Certifying the spin gap of a C₁₂H₁₂ cation with one square in the extended Hubbard model

The neutral parent is C₁₂H₁₂, with the SMILES [CH2]C(=C)C(=C)C1=C(C=C)C([CH2])=C1. Its 12 carbons, numbered in that order, have one π orbital each, and the 12 bonds are 1–2–3, 4–5, 6–7–8–9, 10–11, 2–4, 4–6, 6–12, 7–10 and 10–12. The Hamiltonian is H = −t Σ hᵢⱼ + U Σ nᵢ↑nᵢ↓ + V Σ (nᵢ − 1)(nⱼ − 1), where hᵢⱼ = Σσ (c†ᵢσ cⱼσ + h.c.) hops along a bond. Here t = 1, U = 3 and V = 1 on the bonds, so energies are in units of t.

For 11 π electrons in this finite lattice model, E(S) is the lowest energy with total spin S. Which spin lies lowest, and by how much?

Bounds are rounded outwards (lower ones down, upper ones up). Gaps and ratios come from the rounded numbers.

The Hückel levels are ±2.431, ±1.862, ±1.190, ±1, ±0.455 and 0 (twice), so 11 free electrons leave an open shell, with one in the two orbitals at 0. That level is spanned by |1⟩ − |3⟩ and |7⟩ − |9⟩ − |12⟩, which share no atom. The table has the first four of the six possible spins.

S | multiplets | free electrons | E(S) ≤ (Lanczos vector)
1/2 | 339,768 | −13.88 | −9.979
3/2 | 283,140 | −13.42 | −9.750
5/2 | 94,380 | −11.97 | −8.810
7/2 | 13,728 | −9.78 | −7.254

The trial states suggest Δ = E(3/2) − E(1/2) ≈ 0.229, but a positive lower bound on Δ needs a lower bound on E(3/2) above −9.979. We minimize ⟨H⟩ over moments for which ⟨A†B⟩ is a positive semidefinite matrix, and verify the dual solution in interval arithmetic. The sector enters as ⟨A†Z⟩ = 0 for Z = Σnᵢ − 11 and the total Sᶻ − S and S⁺, which annihilate a multiplet's top state. Moments are averaged over the symmetry (1↔3). Rung 0 draws A and B from 1, cᵢσ, nᵢ, nᵢ↑nᵢ↓, cᵢ↑cᵢ↓ and the spins Sᵢ, and each later rung adds a family, all together with adjoints, spin-rotated images and i ↔ j.

rung | added | moments | seconds | E(1/2) ≥ | E(3/2) ≥ | Δ ≥ | Δ ≤
0 | – | 758 and 758 | 2.6 | −14.559 | −14.197 | −4.218 | 4.809
1 | nᵢ↓cᵢ↑ on the 12 atoms | 1092 and 1092 | 3.6 | −13.007 | −12.570 | −2.591 | 3.257
2 | c†ᵢσ cⱼσ′ and cᵢσ cⱼσ′ on the 12 bonds | 2920 and 2920 | 41 | −11.167 | −10.713 | −0.734 | 1.417
3 | Sᶻᵢcⱼ↑ + S⁻ᵢcⱼ↓ on the 12 bonds | 4042 and 4042 | 76 | −10.834 | −10.484 | −0.505 | 1.084

No rung proves Δ > 0: the last leaves 0.734 between the bounds on E(3/2), which is 3.2 times the expected gap. The differences of each rung's two lower bounds, 0.437, 0.454 and 0.350 from rung 1 on, are only estimates. At rung 1, a rotation-invariant mixture with only ⟨S²⟩ ≥ 15/4 has 580 moments and gives E(3/2) ≥ −13.063, a loss of 0.493. Keeping Sᶻ = 3/2 but dropping the condition on S⁺ gives −12.570, with no loss at these digits.

Some uncertified moments at rung 3, beside the symmetry-averaged trial states', are:

moment | S = 1/2, optimum | S = 1/2, trial | S = 3/2, optimum | S = 3/2, trial
⟨Sᶻ₁⟩ | 0.162 | 0.295 | 0.292 | 0.295
⟨Sᶻ₂⟩ | −0.025 | −0.079 | −0.039 | −0.068
⟨Sᶻ₄⟩ | 0.003 | 0.022 | 0.011 | −0.010
⟨Sᶻ₅⟩ | 0.039 | −0.038 | 0.221 | 0.206
⟨Sᶻ₆⟩ | 0.011 | −0.007 | 0.053 | 0.037
⟨Sᶻ₇⟩ | 0.033 | 0.001 | 0.129 | 0.200
⟨Sᶻ₈⟩ | −0.002 | −0.0001 | −0.016 | −0.068
⟨Sᶻ₉⟩ | 0.065 | −0.001 | 0.199 | 0.220
⟨h₁₂⟩ | 1.176 | 1.203 | 1.122 | 1.182
⟨h₂₄⟩ | 0.767 | 0.633 | 0.833 | 0.694
⟨h₄₅⟩ | 1.387 | 1.534 | 1.191 | 1.274
⟨h₄₆⟩ | 0.888 | 0.756 | 0.989 | 1.013
⟨h₆₇⟩ | 0.897 | 0.900 | 0.868 | 0.819
⟨h₆,₁₂⟩ | 1.093 | 1.192 | 0.954 | 0.908
⟨h₇₈⟩ | 1.075 | 1.021 | 1.117 | 1.060
⟨h₇,₁₀⟩ | 0.776 | 0.644 | 0.769 | 0.666
electrons per orbital at −1.000 | 1.884 | 1.882 | 1.812 | 1.866
electrons per orbital at −0.455 | 1.595 | 1.800 | 1.074 | 0.995
electrons per orbital at 0.000 | 0.688 | 0.550 | 0.929 | 0.996
electrons per orbital at 0.455 | 0.136 | 0.158 | 0.240 | 0.118
electrons per orbital at 1.000 | 0.079 | 0.126 | 0.084 | 0.088

For other values of V the first rungs give these lower bounds on Δ.

V | E(1/2) ≤ | E(3/2) ≤ | difference | rung 1 | rung 2
0 | −8.556 | −8.443 | 0.113 | −0.815 | −0.627
0.375 | −9.004 | −8.868 | 0.136 | −1.393 | −0.660
0.75 | −9.543 | −9.366 | 0.177 | −2.068 | −0.706
1.5 | −11.214 | −10.704 | 0.510 | −3.864 | −0.769
3 | −21.676 | −18.655 | 3.021 | −3.861 | 1.176